Barta's bound for the Heisenberg model on an 11-site fragment of the simple cubic lattice

For 11 spins 1/2, H = Σ Sᵢ·Sⱼ over 15 bonds: 1–2, 1–4, 2–6, 3–4, 3–8, 4–5, 4–6, 4–9, 5–7, 5–10, 6–7, 6–11, 8–9, 9–10, 9–11. Bound the lowest energy E with total Sᶻ = 1/2, and the step from E to the lowest energy with Sᶻ = 3/2.

Bounds are rounded outwards (lower ones down, upper ones up) unless marked “about”. Errors and the step's range come from the printed bounds.

Rotating the sublattice {1,3,5,6,9} by π about z (Marshall) makes every exchange element −1/2, so E ≥ min Hψ/ψ for any ψ > 0 on the 462 configurations with 5 spins down. By Lieb–Mattis the ground state has spin (6 − 5)/2 = 1/2, so E is its energy. If a counts antiparallel bonds, ψ = 1 has Hψ/ψ = 3.75 − a. As a is at most 15 and averages 15×2×5×6/(11×10) = 90/11, −11.25 ≤ E ≤ −4.431.

Take ψ = tᵃ with t = 1.28. Exchanging an antiparallel bond's spins adds −½t^(the change in a) to the diagonal energy. The worst configuration at each a:
a | configurations | down spins of the worst | Hψ/ψ
15 | 1 | {1,3,5,6,9} | −3.75 − ½(2t⁻² + 2t⁻³ + 6t⁻⁴ + 2t⁻⁵ + t⁻⁶ + 2t⁻⁷) ≥ −6.538
13 | 7 | {2,3,5,6,9} | −2.75 − ½(t² + 3t⁻² + 4t⁻³ + 4t⁻⁴ + t⁻⁵) ≥ −6.329
12 | 3 | {2,4,5,8,11} | −2.25 − ½(2t + 6t⁻² + 4t⁻³) ≥ −6.315
11 | 35 | {2,4,7,8,9} | −1.75 − ½(2t² + 1 + t⁻¹ + 4t⁻² + 3t⁻³) ≥ −6.215
10 | 43 | {1,4,5,6,8} | −1.25 − ½(t³ + 2t + 3 + t⁻¹ + 3t⁻²) ≥ −6.385
9 | 104 | {3,4,6,7,9} | −0.75 − ½(t³ + 2t² + t + 3 + 2t⁻²) ≥ −6.188
8 | 103 | {1,3,4,5,6} | −0.25 − ½(t⁷ + t² + t + 2 + t⁻¹ + 2t⁻²) ≥ −6.525
7 | 88 | {1,3,4,6,11} | 0.25 − ½(t⁴ + t³ + 3t² + 2) ≥ −5.599
6 | 59 | {2,6,7,8,11} | 0.75 − ½(t⁷ + t³ + 2t² + 2) ≥ −5.752
5 | 17 | {1,2,3,4,6} | 1.25 − ½(t⁵ + t⁴ + 3t²) ≥ −4.268
4 | 2 | {1,2,6,7,11} | 1.75 − ½(t⁵ + t⁴ + 2t³) ≥ −3.408
So E ≥ −6.538. Raising t worsens the row a = 8, and lowering it a = 15. Numerically, those values of a hold 7.8% and 20% of the true state's weight.

For comparison, H is the sum of the stars of 2, 3 and 4 bonds around {1,3,5,6,9}, with the minima −(2 + 2)/4, −(3 + 2)/4 and −(4 + 2)/4, so E ≥ −2×1 − 1.25 − 2×1.5 = −6.25.

The eigenvector certifies −5.78282 ≤ E ≤ −5.78281. Barta's and Rayleigh's bounds, each optimized, with parameters counted after symmetry and errors relative to that upper end:
  tᵃ (1 parameter): −6.533 (13%) and −5.506 (4.8%)
  a factor per bond and site (14 parameters): −6.144 (6.2%) and −5.709 (1.3%)
  + pairs at distance 2 (26 parameters): −5.990 (3.6%) and −5.752 (0.53%)
  + all pairs (30 parameters): −5.969 (3.2%) and −5.755 (0.48%)
Rayleigh's best t is about 1.385, and at its unrounded value Barta's bound is about −8.7.

With 4 spins down, such functions give [−5.257, −4.994]. So by them alone the step lies between −5.257 + 5.755 = 0.498 and −4.994 + 5.969 = 0.975. That sector's eigenvector certifies [−5.01771, −5.01770], and the two eigenvectors narrow the difference to [0.7651, 0.76512].